Is there a gap in a chain of 3 species with biased exchange?

Each site of an infinite chain has the states |0⟩, |1⟩, |2⟩, and H = Σhᵢ, where hᵢ acts on 2 consecutive sites as P₁ + P₂ + P₃, with orthogonal projectors on
P₁: |01⟩ − 2|10⟩
P₂: 2|02⟩ − 3|20⟩
P₃: |12⟩ − 2|21⟩
Bound Δ, the infimum of the positive spectrum over all finite defects and domain walls between zero-energy states.

All bounds are rounded outwards (lower ones down, upper ones up). The factor after “at least” comes from the printed bounds, and is rounded down.

The moves conserve the counts N(1) and N(2). Up to period 3, the repeating patterns on which no term acts are 0, 1 and 2.

Upper bounds. H maps a finite defect in such patterns only to other shapes and positions of it, and any positive level among these is at least Δ (z is the Bloch phase per step, tried at ±1). A search of hundreds of defects for low levels gave these examples:
- …000 1 000… only hops, in steps of 1. On it 5H = 5 − 2z − 2z⁻¹. At z = 1 this is 1/5.
- …000 2 000… only hops, in steps of 1. On it 13H = 13 − 6z − 6z⁻¹. At z = 1 this is 1/13.

On 3 sites, h₁+h₂ splits the strings on which it acts into connected classes:
001 010 100 (and 3 more with this spectrum): [[1,−2,0], [−2,5,−2], [0,−2,4]]/5, eigenvalues 0, 3/5, 7/5
002 020 200 (and 1 more with this spectrum): [[4,−6,0], [−6,13,−6], [0,−6,9]]/13, eigenvalues 0, 7/13, 19/13
012 021 102 120 201 210: [[26,−26,−26,0,0,0], [−26,72,0,0,−30,0], [−26,0,72,−30,0,0], [0,0,−30,58,0,−26], [0,−30,0,0,58,−26], [0,0,0,−26,−26,104]]/65, characteristic polynomial x(x − 2)(325x² − 650x + 252)², eigenvalues 0, (65 − √949)/65 (×2), (65 + √949)/65 (×2), 2

Lower bounds. Let εₘ be the least nonzero level of m consecutive terms with open ends. Terms more than 1 apart commute, so their products are ≥ 0, and ‖h‖ ≤ 1. Squaring the block and adding its translates, as Knabe did, then gives Δ ≥ (mεₘ − 1)/(m − 1). Gosset and Mozgunov's weights j(m + 1 − j) on the terms give (28/27)(ε₆ − 3/28) at m = 6. A semidefinite program also finds a γ for which H² − γH splits into positive m-term pieces and positive distant products, so Δ ≥ γ.
m | largest matrix | εₘ ≥ | in the class of | Knabe | Gosset–Mozgunov | unknowns in the program | γ | seconds
2 | 6 | 0.5260 | 012 | 0.052 | 0.052 | 3 | 0.0769230 | 0.03
3 | 12 | 0.3367 | 0012 | 0.00505 | 0.0509 | – | not run | 0.01
4 | 30 | 0.2454 | 00012 | none | 0.0540 | – | not run | 0.02
5 | 90 | 0.1949 | 000012 | none | 0.0569 | – | not run | 0.05
6 | 210 | 0.1642 | 0000012 | none | 0.0591 | – | not run | 0.2

A short certificate, checked exactly, is M = {h₁,h₂} + ΣᵢΣ_P aᵢ(P) Pᵢ ≥ 0, where h = ΣP:
projector | a₁, a₂ | 1 − Σa
P₁ | 2/3, 10/39 | 1/13
P₂ | 6/13, 6/13 | 1/13
P₃ | 1/3, 23/39 | 1/13
The anticommutators have total weight 1 at distance 1, as in H², and farther terms commute and have products ≥ 0. So the translates of M add up to at most H² − (1/13)H, and Δ ≥ 1/13. On each class of connected states on which a term acts, M is
001 010 100 (and 1 more with this spectrum): [[50,−178,156], [−178,642,−572], [156,−572,520]]/975, characteristic polynomial x(24375x² − 30300x + 224), eigenvalues 0, 0.00744, 1.24
002 020 200 (and 1 more with this spectrum): [[24,−60,36], [−60,150,−90], [36,−90,54]]/169, eigenvalues 0 (×2), 228/169
012 021 102 120 201 210: eigenvalues 0, 0.0110, 0.0217, 1.43, 1.47, …
112 121 211 (and 1 more with this spectrum): [[115,−308,156], [−308,837,−442], [156,−442,260]]/975, characteristic polynomial x(24375x² − 30300x + 749), eigenvalues 0, 0.0252, 1.22

The certificate meets the last defect's level, so Δ = 1/13 exactly. The level ε₆ exceeds Δ by a factor of at least 2.1.